The octupole polarizability of a confined Coulomb centre, in three dimensions

One particle moves in the 3D continuum with H = −½∇² + V and V = −1/(r(1 − r)) for r < 1, with a hard wall at r = 1. The positive function ψ = 1 − r solves Hψ = Eψ with E = 0, and so is the ground state. For W = r³ P₃(cos θ), bound α = 2⟨Wψ|(H − E)⁻¹|Wψ⟩/⟨ψ|ψ⟩ from both sides, using only averages in ψ. Bounds are rounded outwards. Widths are taken from the printed bounds; other table entries, intermediate steps and diagnostics use unrounded values.

As an exception, percentages come from the printed numbers.

The density ψ² has ⟨r⁴⟩ = 5/42, ⟨r⁵⟩ = 1/12, ⟨r⁶⟩ = 2/33, ⟨r⁷⟩ = 1/22 and ⟨r⁸⟩ = 5/143. With u = rψ′/ψ, ⟨u²r⁴⟩ = 10/3, ⟨u²r⁵⟩ = 3 and ⟨u²r⁶⟩ = 30/11, and by parts ⟨2urᵏ⟩ = −(k + 3)⟨rᵏ⟩. The angular factor Y = P₃(cos θ) has mean square 1/7, and −r²∇²Y = 12Y.

For a trial response Fψ, the energy above E is ½⟨|∇F|²⟩, so Hylleraas's principle reads α ≥ ⟨4FW − |∇F|²⟩. With F = f(r)Y this is (1/7)⟨4fr³ − f′² − 12f²/r²⟩. The best multiple of r³ gives Kirkwood's α ≥ (1/7)×(4/33)²/(5/2) = 32/38115 ≈ 0.0008395. Adding r⁴ gives the matrix [5/2, 2; 2, 56/33] and source v = (4/33, 1/11), so f = 13r³/132 − r⁴/16 and α ≥ (1/7)×(109/17424) = 109/121968 ≈ 0.00089367.

From above, take any flow J that carries the induced charge, −∇·(ψ²J) = 2ψ²W. Then ⟨4FW − |∇F|²⟩ = ⟨|J|² − |J − ∇F|²⟩, so α ≤ ⟨|J|²⟩ (Thomson's principle), with no need for a gap. For J = aY r̂ + br∇Y, any a(r) fixes 12b = 2r⁴ + ra′ + (2 + 2u)a, and α ≤ (1/7)⟨a² + 12b²⟩. A purely angular flow gives α ≤ (1/21)⟨r⁸⟩ = 5/3003 ≈ 0.001666. For a = cr², the bound is (1/84)[20/143 − 2×(20/33)c + Bc²], with B = 4×(10/3) − 28×(5/42) = 10. At c = 2/33 it is α ≤ 365/297297 ≈ 0.001228. Two terms have B = [10, 26/3; 26/3, 254/33] and the source 5v, so a = 395r²/1012 − 35r³/92 and α ≤ 33095/36468432 ≈ 0.00090750.

With n terms on each side (powers 3, 4, 5, 6, … in f, and one lower in a):
n | ms | α ≥ | α ≤ | width/α
1 | 0.4 | 0.00083 | 0.00123 | 45%
2 | 0.6 | 0.000893 | 0.000908 | 1.7%
3 | 1 | 905/1009008 | 905/1009008 | 0

The bounds meet, so J = ∇F and α is exact. Kirkwood's value, 32/38115, is 6.4% too low. Read backwards with the last row, Unsöld's α ≤ 2⟨W²⟩/Δ limits the gap Δ from E to this channel's spectrum to at most 19.31.